Certified correlations of the spin-(½, 1, ½) Heisenberg trimerized chain

Each cell n ∈ ℤ has spins aₙ, bₙ and cₙ of lengths ½, 1 and ½ (ħ = 1), and

H = Σₙ [aₙ·bₙ + bₙ·cₙ − 2 cₙ·aₙ₊₁].

Bound the mean of O = aₙ·bₙ, averaged over n, in every ground state, and then other correlations.

Bounds are rounded outwards (lower ones down, upper ones up). Widths come from the printed bounds.

The spectrum of O runs from −1 to 0.5. A matrix-product state of bond dimension χ = 48 has energy at most U = −2.2036 per cell. A ground state of H is a trial state for H + tΣₙO, so if that operator's energy is at least L(t), then t⟨O⟩ ≥ L(t) − U.

For t = 2, that operator is the sum of the translates of

K = 3 a₂·b₂ + b₂·c₂ − 1.5 c₁·a₂ − 0.5 c₂·a₃.

The sectors of K begin at −4.072 for total spin 0, −4.1654 for 1, −2.873 for 2 and 1.5 for 3. So ⟨O⟩ ≥ (−4.166 + 2.2036)/2 ≥ −0.982.

For t = −0.5, take

K = 0.5 a₂·b₂ + b₁·c₁ − 2 c₁·a₂.

The sectors of K begin at (1 − √193)/8 ≈ −1.612 for total spin 0, −1.7911 for 1, −1.014 for 2 and 0.25 for 3. The lowest is a root of 32λ⁴ + 48λ³ − 90λ² − 157λ − 46. So ⟨O⟩ ≤ (−1.792 + 2.2036)/(−0.5) ≤ −0.823.

Averaged over translations, any state's density matrix on the consecutive sites a₁, b₁, c₁, a₂, b₂, c₂, a₃, b₃, c₃ (written a₁…c₃) has equal marginals on its first and last six spins. Minimizing the energy over all such matrices, at round values of t picked with hindsight from the optimization below, gives:

t | L(t) | ⟨O⟩
−0.5 | −1.757 | ≤ −0.893
−0.2 | −2.0244 | ≤ −0.896
−0.1 | −2.1164 | ≤ −0.872
0.2 | −2.3969 | ≥ −0.967
0.5 | −2.682 | ≥ −0.957
1 | −3.163 | ≥ −0.960

With t optimized for each side, and shown rounded, the interval closes as follows. Each row rests on separate certificates, which are not printed. Widths are fractions of the operator's spectral range.

best cluster tried of each length, by L(0) | L(0) | best t (lower, upper) | ⟨O⟩ | width | time
b₁…b₂ | −2.248 | 3.4, −0.583 | −0.992 to −0.828 | 11% | 0.5 s
c₁…a₃ | −2.235 | 1.97, −0.529 | −0.981 to −0.841 | 9.3% | 0.09 s
a₁…c₂ | −2.235 | 1.97, −0.529 | −0.981 to −0.841 | 9.3% | 0.2 s
b₁…b₃ | −2.2109 | 0.64, −0.34 | −0.960 to −0.896 | 4.3% | 0.3 s
a₁…b₃ | −2.2093 | 0.54, −0.31 | −0.957 to −0.900 | 3.8% | 0.4 s
a₁…c₃ | −2.2093 | 0.54, −0.31 | −0.957 to −0.900 | 3.8% | 0.9 s

Without any U, a₁…c₃ allows −1 to 0.5; with U = −1.49999 (χ = 1), −1 to 0.001; with U = −2.092 (χ = 2), −0.999 to −0.705; with U = −2.1984 (χ = 4), −0.964 to −0.886.

The same method bounds other means. The last two columns, from the density matrix that gives L(0) and from the trial state, are uncertified.

operator | spectral range | proved on a₁…c₃ | width | at L(0) | trial state
aₙ·bₙ | 1.5 | −0.957 to −0.900 | 3.8% | −0.932 | −0.934
cₙ·aₙ₊₁ | 1 | 0.149 to 0.193 | 4.4% | 0.172 | 0.168
aₙ·cₙ | 1 | 0.222 to 0.245 | 2.3% | 0.236 | 0.231
bₙ·aₙ₊₁ | 1.5 | −0.423 to −0.277 | 9.7% | −0.349 | −0.323
aₙ·aₙ₊₁ | 1 | 0.078 to 0.156 | 7.8% | 0.118 | 0.099
bₙ·bₙ₊₁ | 3 | 0.361 to 0.602 | 8.0% | 0.486 | 0.409
aₙ·bₙ₊₁ | 1.5 | −0.292 to −0.116 | 12% | −0.205 | −0.144
cₙ·aₙ₊₂ | 1 | 0.036 to 0.131 | 9.5% | 0.092 | 0.047
aₙ·cₙ₊₁ | 1 | 0.038 to 0.131 | 9.3% | 0.092 | 0.050

These averages over n have consequences. The spins aₙ and bₙ are entangled for at least some n, as −0.9 < −0.5, the limit for separable states.